27 + 7 unequal charges on the sphere S⁴ with the logarithmic repulsion −ln r

34 classical particles lie on the unit sphere in ℝ⁵: 27 of kind A with charge q = 1 and 7 of kind B with charge q = 10. A pair at chord distance r has the energy qq′ times −ln r. Enclose the lowest total energy E₀.

Bounds are rounded outwards (lower ones down, upper ones up). Unless stated otherwise, gaps come from the printed bounds.

With t = x·y = 1 − r²/2, two unit charges have f(t) = −½ ln(2 − 2t). The zonal polynomials of S⁴ are P₁ = t, P₂ = (5t² − 1)/4, P₃ = (7t³ − 3t)/4, P₄ = (21t⁴ − 14t² + 1)/8, … By the addition theorem, Σ_ij z_i z_j P_k(t_ij) ≥ 0 for any weights z.

First take z = q. Then any h = Σ c_k P_k ≤ f with c₁, c₂, … ≥ 0 gives E₀ ≥ [9409c₀ − 727h(1)]/2, as Σq = 97 and Σq² = 727. That is the Delsarte–Yudin problem for M = 9409/727 ≈ 12.942 equal particles. If their low multipoles vanished, a particle's partners would have Σ t^j = M⟨t^j⟩ − 1, with the uniform average ⟨t^j⟩, that is −1, 1.5884, −1, 0.1093, … The best h of degree m touches f at the nodes t of their Gauss or Radau rule, with weights w, and proves 363.5 Σ w f. The table uses the unrounded t and w.
m | t (w) | f(t) | lower bound
1 | −0.084 (11.94) | −0.3868 | −1680
2 | −1 (1.56), 0.054 (10.38) | −0.6931, −0.3189 | −1596.5
3 | −0.698 (2.99), 0.121 (8.95) | −0.6112, −0.2818 | −1581.6

A single h touches f at the same t for all pairs, whatever their charges. Instead give pairs of the kinds a and b their own h_ab = c_ab + Σ G_k[a, b] P_k ≤ f. If the matrices G_k are positive semidefinite, each multipole term T_k = ½ Σ_ij q_i q_j G_k[a_i, a_j] P_k(t_ij) is nonnegative, and E is a constant plus Σ_pairs qq′(f − h_ab) + Σ T_k. A certificate of degree 4, checked in interval arithmetic, is
h_AA = −0.28635 + 0.6047 P₁ + 0.3015 P₂ + 0.1807 P₃ + 0.0771 P₄
h_AB = −0.29501 + 0.556 P₁ + 0.2128 P₂ + 0.0643 P₃ + 0.0013 P₄
h_BB = −0.30925 + 0.5113 P₁ + 0.1502 P₂ + 0.0229 P₃ + 0.0001 P₄
The G_k pass an exact positivity test, with determinants 4.7×10⁻⁵, 1.5×10⁻⁶, 3.5×10⁻⁶, 6.0×10⁻⁶. The constant is qq′c_ab for each pair, less ½q² Σ_k G_k[a, a] for each particle:
E₀ ≥ 351 × (−0.28635) + 1890 × (−0.29501) + 2100 × (−0.30925) − 13.5 × 1.164 − 350 × 0.6845 = −1562.79175.

Semidefinite programs give the best certificates. The middle columns are the dual optimum's nearest shell with at least 0.05 partners, as t (partners), and are uncertified.
degree | A around A | A around B | B around B | lower bound | seconds
1 | 0.058 (26) | −0.039 (27) | −0.147 (6) | −1675 | 0.05
2 | 0.291 (23.6) | 0.126 (21.95) | −0.067 (5.63) | −1589.5 | 0.07
4 | 0.631 (11.33) | 0.215 (18.5) | −0.056 (5.46) | −1562.54 | 0.1
5 | 0.675 (9.36) | 0.246 (16.59) | −0.051 (5.42) | −1559.74 | 0.1
6 | 0.706 (7.95) | 0.246 (16.02) | −0.046 (5.46) | −1559.14 | 0.2
10 | 0.696 (7.99) | 0.263 (15.39) | −0.049 (5.46) | −1558.98 | 0.3
18 | 0.696 (7.99) | 0.263 (15.39) | −0.049 (5.46) | −1558.98 | 0.5

The best of 800 numerical descents has its nearest pairs in these ranges (up to four in a row).
pairs | t (partners) | energy of all such pairs
A around A | 0.8 to −0.12 (20.52), −0.19 to −0.52 (3.93), −0.6 to −0.7 (1.56) | −50.902
A around B | 0.35 to 0.22 (11.71), −0.11 to −0.38 (10.86), −0.45 (0.29), −0.63 to −0.64 (0.57) | −686.635
B around B | 0.01 to −0.04 (5.43), −0.99 (0.57) | −819.850
So −1558.98 ≤ E₀ ≤ −1557.38. Relative to the correlation energy (the 357.2 saved over random positions), the gap is 6.8% with a single h of degree 3, and with matrices 33% at degree 1, 9.0% at 2, 1.4% at 4, 0.66% at 5, 0.49% at 6, 0.45% at 10 and 0.45% at 18.

From unrounded values, the last gap comes from T₅ (21%), f − h on AB pairs (18%), T₇ (17%), T₆ (14%) and other terms, each no larger (30% in all). In the degree-18 certificate, the top eigenvectors of G₁, G₂, …, times the charges, weight a B 9.08, 6.77, 3.13, −0.15, −1.72, −1.32, 0.97 times as much as an A, against the charge ratio 10.